Raising a lower bound with cutting planes, one fixed square at a time: one Si–H σ bond and one unpaired electron of HBe···H···SiH₃ with H1 1.98 Å from Be and 1.50 Å from Si

The reacting complex HBe···H···SiH₃, with H1 1.98 Å from Be and 1.50 Å from Si, in a straight line. We keep 3 electrons in 3 localized ROHF/6-31G* orbitals of the doublet, and freeze the other 20. Filled in the mean field: 1 = σ(H1–Si). Half filled: 2 = sp(Be). Empty: 3 = σ*(H1–Si).

Let a_p and b_p remove an up and a down electron from orbital p, and E_pq = a_p†a_q + b_p†b_q. Then H = Σ h_pq E_pq + ½ Σ (pq|rs) (E_pq E_rs − δ_qr E_ps) is defined by these rounded integrals, with h_pq = h_qp and (pq|rs) = (qp|rs) = (rs|pq). Any others are set to zero. That can drop small repulsion integrals, apart from their mean field, which we add to h. With that and the rounding, this H is only a model of the active space. Energies are in millihartree.
h11 = −1423, h22 = −833, h33 = −661, h12 = 10, h13 = −163, h23 = −34
(11|11) = 567, (11|22) = 308, (11|33) = 494, (22|22) = 379, (22|33) = 276, (33|33) = 474
(12|12) = 38, (13|13) = 118, (23|23) = 25
(11|12) = −49, (11|13) = 113, (11|23) = 23, (22|12) = 39, (22|13) = 39, (22|23) = −36, (33|12) = −40, (33|13) = 106, (33|23) = 24
(12|13) = 12, (12|23) = −23, (13|23) = −18

E₀ is the lowest energy of this finite-basis H for 3 electrons with total spin 1/2. ⟨H⟩ is linear in the moments γ_pq = ⟨E_pq⟩ and Γ(pq|rs) = ⟨E_pq E_rs⟩ − δ_qr γ_ps, the spin-free one- and two-electron reduced density matrices (RDMs). As H is real, we can take the state to be real, with γ_pq = γ_qp and Γ(pq|rs) = Γ(rs|pq) = Γ(qp|sr). Minimizing ⟨H⟩ over all values of the moments that meet a chosen set of necessary conditions is a semidefinite program, and gives a lower bound (the variational 2-RDM method, or bootstrap).

Our operators are the excitations E_pq, the triplet excitations M_pq = √6 b_p†a_q, the singlet pairs S_pq = b_q a_p + b_p a_q, the triplet pairs T_pq = √6 a_q a_p, the hole pairs S† and T†, and c_p = √2 a_p and c†. The square roots only clear fractions. Averaging a state over all directions of its spin leaves γ and Γ unchanged, so we always do so, for trial states too. Then γ and Γ determine the averages of our operators' products. Normal ordering gives
⟨S_pq†S_rs⟩ = Γ(pr|qs) + Γ(ps|qr)
For holes, add 2δ_pq w_rs + 2δ_rs w_pq − δ_ps w_rq − δ_rq w_ps to each Γ(pq|rs), where w = δ − γ.

The N-representability conditions that we impose are:
- Sum rules, two for the number of electrons and one for the total spin: Σ γ_pp = 3, Σ_r Γ(pq|rr) = 2γ_pq and Σ Γ(pq|qp) = 0.
- Box bounds: 0 ≤ γ_pp ≤ 2, 0 ≤ Γ(pp|qq) ≤ 4, and any other γ is within ±1 and Γ within ±2.
- ⟨A†A⟩ ≥ 0 for each single operator A above.
- The square O†O has ⟨O†O⟩ ≥ 0 for every real combination O of the operators in a chosen basis, so that their moment matrix ⟨A†B⟩ is positive semidefinite. It has a block for each type of operator, and the constant 1 counts as type E. Complete blocks give the P (S, T), Q (S†, T†) and G (E, M) conditions.

This H is small enough to diagonalize, so we do that first. To make a trial state, we take the main kets of the exact lowest state, and optimize and round their amplitudes. This trial state, which we don't normalize, gives an upper bound. In its kets, pq creates the singlet pair a_p†b_q† + a_q†b_p†, pp creates a_p†b_p†, and a lone p creates a_p†.
ψ = 50|11 2⟩ − 4|33 2⟩ + 2|12 3⟩ + |13 2⟩ − |33 1⟩
Its energy is U ≈ −2545.861, and its correlation energy, counted from its first ket, is 11.9. The orbitals hold 1.98, 1.00 and 0.02 electrons. By the gap we mean U minus the lower bound, and by a gain or loss a rise or fall of the lower bound. We also solve with complete blocks beforehand, and use that bound and E₀ to judge our progress and decide when to stop.

We start with these operators in the basis:
Complete blocks: E, M
The bound is then −2550.25.

Instead of enlarging the basis, we now add cutting planes: single conditions ⟨O†O⟩ ≥ 0, in which O has up to 3 terms with fixed coefficients. The most violated cut on a few operators is the lowest eigenvector of their moment matrix at the minimizer. We also try 1 − θ times that matrix plus θ times the trial state's, which favours an O that nearly annihilates ψ. The eigenvectors are scaled and rounded to integers.

If the square averages to −v at the minimizer and to s in ψ, then moving the minimizer a fraction v/(v + s) of the way to ψ satisfies the cut. So its gain has the ceiling gap × v/(v + s). At each step we search all the operators, in the basis or not, for small sets that give a violated cut, and shortlist up to ten by cheap estimates that use ψ. We make their cuts for θ = 0, 0.5, 0.8 and 0.95, and discard any that the minimizer satisfies. We try the rest by solving again, and keep the best. Those that we show or work through are picked afterwards: the winner, and a random sample that favours cuts from the same set. Choices are made before rounding, and ties or very near ties are broken arbitrarily. Gains, losses and computed bounds follow from the rounded gaps, so a very small gain or loss shows as zero. Moments, matrix entries, weights and other diagnostics are each rounded from unrounded values, so they can disagree in the last digits, or show as zero when small. Numbers are computed in floating point unless they are called proved. Proved bounds are rounded outwards, and the windows between them come from the printed numbers, as do percentages. By the minimizer we mean the optimal moments, taken near their analytic centre if they aren't unique.

The dual solution is a certificate: it writes ⟨H⟩ as the bound plus nonnegative terms, such as weighted squares. A term's slack is its value in ψ, so the slacks add up to the gap and show where the bound, or ψ, falls short. In a tight certificate, an operator's square can therefore have a large weight only if the operator nearly annihilates ψ. A certificate's split into squares isn't unique, so squares that we quote in different places can come from different splits.

Step 1. The gap is 4.39. We try 15 cuts, and show 6.
Slack in each block or other part of the certificate, leaving out any that rounds to zero: single operators 0.05, E 1.27, M 3.07.
The minimizer has Γ(23|23) = −0.09 (0.00 in ψ; coefficient 25 in ⟨H⟩, counting every term with this moment). For A = S22† and B = S33†,
⟨A†A⟩ = 4 − 4γ22 + 2Γ(22|22) = 0
⟨A†B⟩ = 2Γ(23|23) = −0.19, ⟨B†B⟩ = 4 − 4γ33 + 2Γ(33|33) = 3.95
In ψ, these entries are 0.0016; 0, 3.96.
θ | O | ⟨O†O⟩ | in ψ | ceiling | gain
0 | 17A + B | −2.5 | 4.4 | 1.59 | 0.17
0.5 | 31A + B | −7.8 | 5.5 | 2.57 | 0.30
0.95 | 11 S22 + 10 S33 + S11 | −46 | 0.3 | 4.4 | 1.11
0.8 | 2 S22 + S33 | −0.70 | 0.027 | 4.2 | 0.86
0.95 | 2 S22† + S11† | −0.77 | 0.032 | 4.2 | 1.96
0.8 | 8 S11† + 8 S22† + S33† | −29 | 0.6 | 4.3 | 2.42
We keep the square of 8 S11† + 8 S22† + S33†. To see why S11† and S33† go together, note that S11†|33 2⟩ = S33†|11 2⟩. These kets have amplitudes −4 and 50 in ψ, so they cancel in S11† + 0.08 S33†. Its square averages to 0 in ψ, against 0.025 for S11† alone.

Step 2. The gap is 1.971. We try 12 cuts, and show 6.
Slack by part: single operators 0.04, E 0.52, M 1.33, cuts 0.08.
Terms with most slack, taking at most one from each block: the square of M23 + 0.67 M33 + 0.52 M13 − 0.5 M12 + … with weight 14 has 0.8; the square of E33 + 0.96 E11 + 0.62 E23 − 1.92 + … with weight 124 has 0.5.
The minimizer has Γ(23|23) = −0.08 (0.00 in ψ; coefficient 25 in ⟨H⟩). For A = S22 and B = S33,
⟨A†A⟩ = 2Γ(22|22) = 0.0037
⟨A†B⟩ = 2Γ(23|23) = −0.155, ⟨B†B⟩ = 2Γ(33|33) = 0.04
In ψ, these entries are 0; 0, 0.027.
θ | O | ⟨O†O⟩ | in ψ | ceiling | gain
0 | A + B | −0.27 | 0.027 | 1.79 | 0.854
0.8 | 2A + B | −0.57 | 0.027 | 1.88 | 0.910
0.95 | 3A + B | −0.86 | 0.027 | 1.91 | 0.911
0.95 | S13 + S22 | −0.010 | 0.0004 | 1.90 | 0.087
0 | 2 S13† + 2 S22† + S12† | −0.066 | 0.0040 | 1.86 | 0.125
0.5 | 2 S13† + S22† | −0.025 | 0.0016 | 1.85 | 0.106
We keep the square of 3 S22 + S33. Since S33 takes an electron from the nearly empty σ*(H1–Si), it nearly annihilates ψ, and its square averages to only 0.027 there.

Step 3. The gap is 1.060. We try 19 cuts, and show 6.
Slack by part: single operators 0.08, E 0.27, M 0.59, cuts 0.12.
The minimizer has γ12 = 0.015 (0.002 in ψ; coefficient 20 in ⟨H⟩). For A = S22† and B = S12†,
⟨A†A⟩ = 4 − 4γ22 + 2Γ(22|22) = 0.006326
⟨A†B⟩ = −2γ12 + 2Γ(12|22) = −0.011669, ⟨B†B⟩ = 2 − γ11 − γ22 + Γ(11|22) + Γ(12|21) = 0.01244
In ψ, these entries are 0.001585; −0.00317, 0.0103.
θ | O | ⟨O†O⟩ | in ψ | ceiling | gain
0 | 3A + 2B | −0.033 | 0.017 | 0.70 | 0.039
0.8 | 2A + B | −0.0089 | 0.0040 | 0.73 | 0.026
0.95 | 3A + B | −0.00064 | 0.0055 | 0.110 | 0.000
0.8 | 13 S22 + 11 S33 + S11 | −2.9 | 0.25 | 0.98 | 0.081
0.8 | 7 S13 + 6 S22 + S33 | −0.58 | 0.046 | 0.98 | 0.031
0.95 | 5 S13 − S23 | −0.027 | 0.0040 | 0.92 | 0.090
We keep the square of 5 S13 − S23. Since S23 takes an electron from the nearly empty σ*(H1–Si), it nearly annihilates ψ, and its square averages to only 0.010 there.

Step 4. The gap is 0.970. We try 14 cuts, and show 8.
Terms with most slack: the square of M13 − 0.2 M11 − 0.1 M33 − 0.09 M31 + … with weight 199 has 0.43; the square of E11 + 0.99 E33 − 0.45 E12 − 2 + … with weight 167 has 0.18.
The minimizer has Γ(23|23) = −0.008 (0.000 in ψ; coefficient 25 in ⟨H⟩). For A = S33, B = S22 and C = S11,
⟨A†A⟩ = 2Γ(33|33) = 0.0363
⟨A†B⟩ = 2Γ(23|23) = −0.0158, ⟨B†B⟩ = 2Γ(22|22) = 0.0065
⟨A†C⟩ = 2Γ(13|13) = −0.355, ⟨B†C⟩ = 2Γ(12|12) = −0.006, ⟨C†C⟩ = 2Γ(11|11) = 3.96
In ψ, these entries are 0.02695; 0, 0; −0.317, 0, 3.96.
θ | O | ⟨O†O⟩ | in ψ | ceiling | gain
0 | 10A + 9B + C | −1.9 | 0.32 | 0.83 | 0.077
0.5 | 11B + 11A + C | −2.6 | 0.25 | 0.88 | 0.079
0.8 | 13B + 11A + C | −3.0 | 0.25 | 0.90 | 0.078
0.95 | 26B + 12A + C | −5.1 | 0.23 | 0.93 | 0.064
0.5 | S13 + S22 | −0.017 | 0.0004 | 0.95 | 0.038
0 | 2 S13 + 2 S22 + S33 | −0.095 | 0.029 | 0.74 | 0.044
0.95 | 5 S13† + 3 S22† + S12† | −0.35 | 0.006 | 0.95 | 0.061
0.8 | 2 S13† + S22† | −0.040 | 0.0016 | 0.93 | 0.047
We keep the square of 11 S22 + 11 S33 + S11. Note that S33|33 2⟩ = S11|11 2⟩. These kets have amplitudes −4 and 50 in ψ, so they cancel in S33 + 0.08 S11. Its square averages to 0.0016 in ψ, against 0.027 for S33 alone.

With 4 cuts, the bound is −2546.752 and the gap is 0.891. We stop here, because the gap meets our target of 0.901. We did try 13 more cuts, which would have gained up to 0.042, but we leave them out. These are the cuts' weights in the final certificate, and what each is now worth:
step | gain when added | weight now | loss if removed now
1 | 2.42 | 0.13 | 2.41
2 | 0.911 | 0 | 0.000
3 | 0.090 | 5.9 | 0.088
4 | 0.079 | 0.033 | 0.079
Putting the cuts' terms into the basis instead (8 more operators), so that the solver can choose the coefficients, leaves a gap of 0.794.

For comparison, we can always take the most violated cut that we find, with θ = 0. To offset the factors √6, we divide the violations in blocks M, T and T† by 3 before comparing them. That gives these cuts and gaps: 5 S11† + 5 S22† + S33† → 2.117; S22 + S33 → 1.477; 9 S11† + 9 S22† + S33† → 1.095; 9 S22 + 9 S33 + S11 → 0.960. After as many cuts, the search above had 0.891.

Completing every block, which gives all of P, Q and G, would leave a gap of 0.726. Adding the T1 and T2 conditions as well, ⟨O†O + OO†⟩ ≥ 0 for every cubic O, would leave 0.265.

The sum-of-squares certificate for the conditions that we chose, rounded to rational numbers and verified in exact arithmetic, proves E₀ ≥ −2546.753.

With the trial state, we have proved −2546.753 ≤ E₀ ≤ −2545.861, a window of 0.892, or 7.5% of ψ's correlation energy. Our earlier diagonalization gave E₀ ≈ −2546.126, so the lower bound is off by 0.627 and the upper by 0.265.